Closed-form bounds for a 16-site piece of the square lattice in the Hubbard model

The sites, with one orbital each, lie on a square grid:

 1   2   3   4   5
 6   7   8   9  10
11  12      13  14
15  16

The 22 nearest-neighbour bonds are 1–2–3–4–5, 6–7–8–9–10, 11–12, 13–14, 15–16, 1–6, 2–7, 3–8, 4–9, 5–10, 6–11, 7–12, 9–13, 10–14, 11–15 and 12–16. The Hamiltonian is H = −t Σ hᵢⱼ + U Σ nᵢ↑nᵢ↓, where hᵢⱼ = Σσ (c†ᵢσ cⱼσ + h.c.) hops along a bond. Here t = 1 and U = 2, so energies are in units of t.

We bracket E₀, the lowest energy of this finite lattice model with 16 electrons, from the bond graph and its spectrum. Working figures are rounded, while bounds come from interval arithmetic.

Bounds are rounded outwards (lower ones down, upper ones up), and working figures to the nearest. Gaps and percentages come from the printed bounds, and a percentage after “at least” is rounded down.

The graph is bipartite, with the eight sites 1, 3, 5, 7, 9, 11, 14 and 16 on one sublattice and eight on the other, so by Lieb's theorem the ground state has spin 0. Its adjacency matrix A has two zero eigenvalues, and the others are ±x, where y = x² solves y⁷ − 22y⁶ + 175y⁵ − 629y⁴ + 1074y³ − 862y² + 298y − 36 = 0. So x = 2.9638, 2.5251, 1.8665, 1.2896, 1.0161, 0.6100 and 0.5374. Dropping the repulsion gives E₀ ≥ −2Σx ≥ −21.617.

At half filling the repulsion equals Σ(nᵢ − 1)². Give each site all of its repulsion and half of each hop. Its d neighbours act as one orbital with hopping √d/2, so that star's lowest energy is 0.5 − √(0.25 + d). With six of degree 2, eight of degree 3 and two of degree 4, E₀ ≥ −6×1.0000 − 8×1.3028 − 2×1.5616 = −19.5456.

Langer and Mattis's bound splits H − 8 by spin, into two copies of Tσ + 0.5Σsᵢ(nᵢσ − ½), where Tσ is one spin's hopping and sᵢ = 2nᵢ,−σ − 1 = ±1 is conserved. With s the diagonal matrix of those signs, each is at least −½tr√(A² + 0.25 − 0.5(As + sA)). Changing sign on one sublattice reverses only the last term, so by concavity it can be dropped:
E₀ ≥ 8 − tr√(A² + 0.25) ≈ 8 − 2(3.0057 + 2.5741 + 1.9323 + 1.3831 + 1.1325 + 0.7887 + 0.7340) − 2×0.5 = −16.1008, and the certified bound is E₀ ≥ −16.101.

Counting closed walks avoids the eigenvalues. From tr A² = 44, Jensen's inequality gives E₀ ≥ 8 − 16√(11/4 + 0.25) ≥ −19.713. The graph has 22 bonds, 42 two-bond paths, 81 three-bond paths, 16 three-armed stars, seven 4-cycles, 28 tailed 4-cycles and six 6-cycles, so tr A⁴ = 2×22 + 4×42 + 8×7 = 268 and tr A⁶ = 2×22 + 12×42 + 6×81 + 12×16 + 48×7 + 12×28 + 12×6 = 1970. The Gauss rule with these moments of y = x² has nodes at the roots of 98y² − 822y + 619, 0.83646 and 7.55130, with weights 11.44044 and 4.55956. It can only overestimate √(y + 0.25), whose fourth derivative is negative, so E₀ ≥ −16.660, which recovers 85% of the 3.612 that Jensen lost.

For upper bounds, let the two spins fill the negative levels of −A with opposite staggered potentials ±Δ. At Δ = 0.4, with ω = √(x² + Δ²), each eigenvalue ±x contributes −x²/ω to the hopping energy and Δ/ω to the total staggered moment.

x | eigenvalues | ω | x²/ω | Δ/ω
2.9638 | 2 | 2.991 | 2.937 | 0.134
2.5251 | 2 | 2.557 | 2.494 | 0.156
1.8665 | 2 | 1.909 | 1.825 | 0.210
1.2896 | 2 | 1.350 | 1.232 | 0.296
1.0161 | 2 | 1.092 | 0.945 | 0.366
0.6100 | 2 | 0.729 | 0.510 | 0.549
0.5374 | 2 | 0.670 | 0.431 | 0.597
0.0000 | 2 | 0.400 | 0.000 | 1.000

The hopping energy is −20.748, and the moment per site is m = 0.4135. Each site's double occupancy is (1 − mᵢ²)/4, and uneven moments only lower the total, so this spin-density wave's repulsion is at most 8(1 − m²) ≈ 6.632, and E₀ ≤ −14.116. A self-consistent unrestricted determinant reaches −14.134, with |n↑ − n↓| = 0.51 (15), 0.50 (16), 0.49 (13), 0.48 (14), 0.46 (12), 0.45 (1, 11), 0.43 (10), 0.42 (8), 0.41 (3, 9), 0.39 (4), 0.38 (5), 0.36 (2), 0.35 (6) and 0.33 (7) on the sites in brackets.

A product of singlets puts the two-electron ground state on 1–6, 2–7, 3–8, 4–5, 9–13, 10–14, 11–15 and 12–16 (1 − √5 = −1.2361 each). The other 14 bonds average to zero, so E₀ ≤ −9.888.

With the unrestricted determinant, −16.101 ≤ E₀ ≤ −14.134, a gap of 14% of that state's binding energy from separate sites. A matrix-product state of bond dimension 200 reaches −14.965, so at least 42% of that gap is on the upper side. Redoing the closed-form constructions at other U gives:

U | E₀ ≥ | ≤ spin-density wave | ≤ product of singlets | gap to the best of these
0.5 | −19.969 | −19.655 | −14.124 | 1.6%
1 | −18.514 | −17.721 | −12.492 | 4.5%
4 | −12.651 | −9.312 | −6.627 | 36%
8 | −8.635 | −5.236 | −3.777 | 65%
16 | −5.070 | −2.714 | −1.969 | 87%